11 particles with the Riesz repulsion 1/r⁶ in a periodic 2D cell

11 identical classical particles lie in a periodic cell of area 11, which is a 1 : 3 rectangle. They and their images interact by v(r) = 1/r⁶. Enclose e₀, the least value of the energy per particle e.

Bounds, including those on the frustration, are rounded outwards (lower ones down, upper ones up). Gaps come from the printed bounds.

The edges are 1.915, 5.745, and the wave exp(2πik·x) with indices (n₁ n₂) has k² = q/33, where q = 9n₁² + n₂². Take Ewald's split v = s + w with s = ∫ exp(−τr²) τ² dτ/Γ(3) over τ > π, and let a hat denote the Fourier transform. Then e = b + ½ Σ s(r) + ½ Σ m ŵ(k). The first sum is over a particle's partners and images, averaged over particles, and the second over k ≠ 0, with m = |Σ exp(2πik·x)|²/121. The constant is b = [ŵ(0) − w(0)]/2 = 1.2919. Both sums are nonnegative, so e₀ ≥ 1.291.

A Bravais lattice fits if its reciprocal basis has integer indices with determinant ±11. The best found are:
basis | q | first three r (partners) | ½ Σ s | ½ Σ m ŵ | e, at most
(1 5) (2 −1) | 34, 37 | 1.015 (2), 1.059 (2), 1.168 (2) | 0.6440 | 0.2102 | 2.147
(1 4) (2 −3) | 25, 45 | 0.87 (2), 1.168 (2), 1.326 (2) | 1.4182 | 0.3315 | 3.042
(1 3) (2 −5) | 18, 61 | 0.739 (2), 1.36 (2), 1.477 (2) | 4.66 | 0.68 | 6.64
(1 2) (2 −7) | 13, 85 | 0.628 (2), 1.255 (2), 1.605 (2) | 14.3 | 1.3 | 16.9
None of 304 numerical descents beats the first.

Following Delsarte and Yudin, move a function g(x) = Σ g_k cos(2πk·x)/11 from the first sum to the second. Both stay nonnegative if g lies below s summed over images and g_k ≥ −ŵ(k), and the bound rises by [g₀ − g(0)]/2. Linear programs find g, and Taylor bounds on boxes prove the inequality. Gaps are relative to the 0.855 between b and the upper bound. Unused waves have g_k = 0, so their ½ Σ m ŵ is dropped, which is listed for the best trial on the same scale. The relaxed (dual) optimum can give an unused wave an impossible m ≤ −0.002, and the first with k² < 5.5 is named.
q up to | waves | lower bound | gap | dropped | violated | seconds
10 | 12 | 1.548 | 70% | 25% | m(1 2) = −0.28 | 0.2
18 | 22 | 1.828 | 37% | 25% | m(0 5) = −0.090 | 0.1
36 | 36 | 1.971 | 21% | 12% | m(2 2) = −0.035 | 0.3
73 | 76 | 2.095 | 6.1% | under 0.1% | m(0 9) = −0.39 | 0.2
109 | 118 | 2.115 | 3.7% | under 0.1% | m(2 9) = −0.17 | 0.5
162 | 176 | 2.117 | 3.5% | under 0.1% | m(4 5) = −0.070 | 0.7
So 2.117 ≤ e₀ ≤ 2.147.

Some waves of the best certificate, with m averaged over those related by symmetry (uncertified; 0 means zero within the solvers' tolerance):
indices | number | q | k | ŵ | ŵ + g_k | m, relaxed | m, trial
(0 1) | 2 | 1 | 0.174 | 6.51 | 11.7 | 0 | 0
(0 2) | 2 | 4 | 0.348 | 4.11 | 7.77 | 0 | 0
(0 3) | 2 | 9 | 0.522 | 2.07 | 4.00 | 0 | 0
(1 0) | 2 | 9 | 0.522 | 2.07 | 3.97 | 0 | 0
(1 1) | 4 | 10 | 0.550 | 1.82 | 3.47 | 0 | 0
(1 2) | 4 | 13 | 0.628 | 1.24 | 2.28 | 0 | 0
(0 4) | 2 | 16 | 0.696 | 0.854 | 1.48 | 0 | 0
(1 3) | 4 | 18 | 0.739 | 0.670 | 1.07 | 0 | 0
(0 5) | 2 | 25 | 0.870 | 0.292 | 0.301 | 0 | 0
(1 4) | 4 | 25 | 0.870 | 0.292 | 0.286 | 0 | 0
(1 5) | 4 | 34 | 1.015 | 0.105 | 0 | 0.42 | 0.50
(0 6) | 2 | 36 | 1.044 | 0.0835 | 0 | 0.031 | 0
(2 0) | 2 | 36 | 1.044 | 0.0835 | 0 | 0.67 | 0
(2 1) | 4 | 37 | 1.059 | 0.0747 | 0 | 0.12 | 0.50
(2 2) | 4 | 40 | 1.101 | 0.0535 | 0 | 0.063 | 0
(1 6) | 4 | 45 | 1.168 | 0.0308 | 0 | 0.58 | 0.50
(2 3) | 4 | 45 | 1.168 | 0.0308 | 0.0062 | 0 | 0
(0 7) | 2 | 49 | 1.219 | 0.0199 | 0.030 | 0 | 0
(2 4) | 4 | 52 | 1.255 | 0.0144 | 0.027 | 0 | 0
(2 10) | 4 | 136 | 2.030 | 2.34×10⁻⁶ | 0.00085 | 0 | 0.50
Over all waves, and from unrounded values, the trial's ½ Σ (ŵ + g_k) m is 3% of the gap, with 3% from (2 10), and its pairs' s − g is the rest.

The infinite triangular crystal has e = 2.0706. This cell provably frustrates it, by between 0.046 and 0.077 per particle.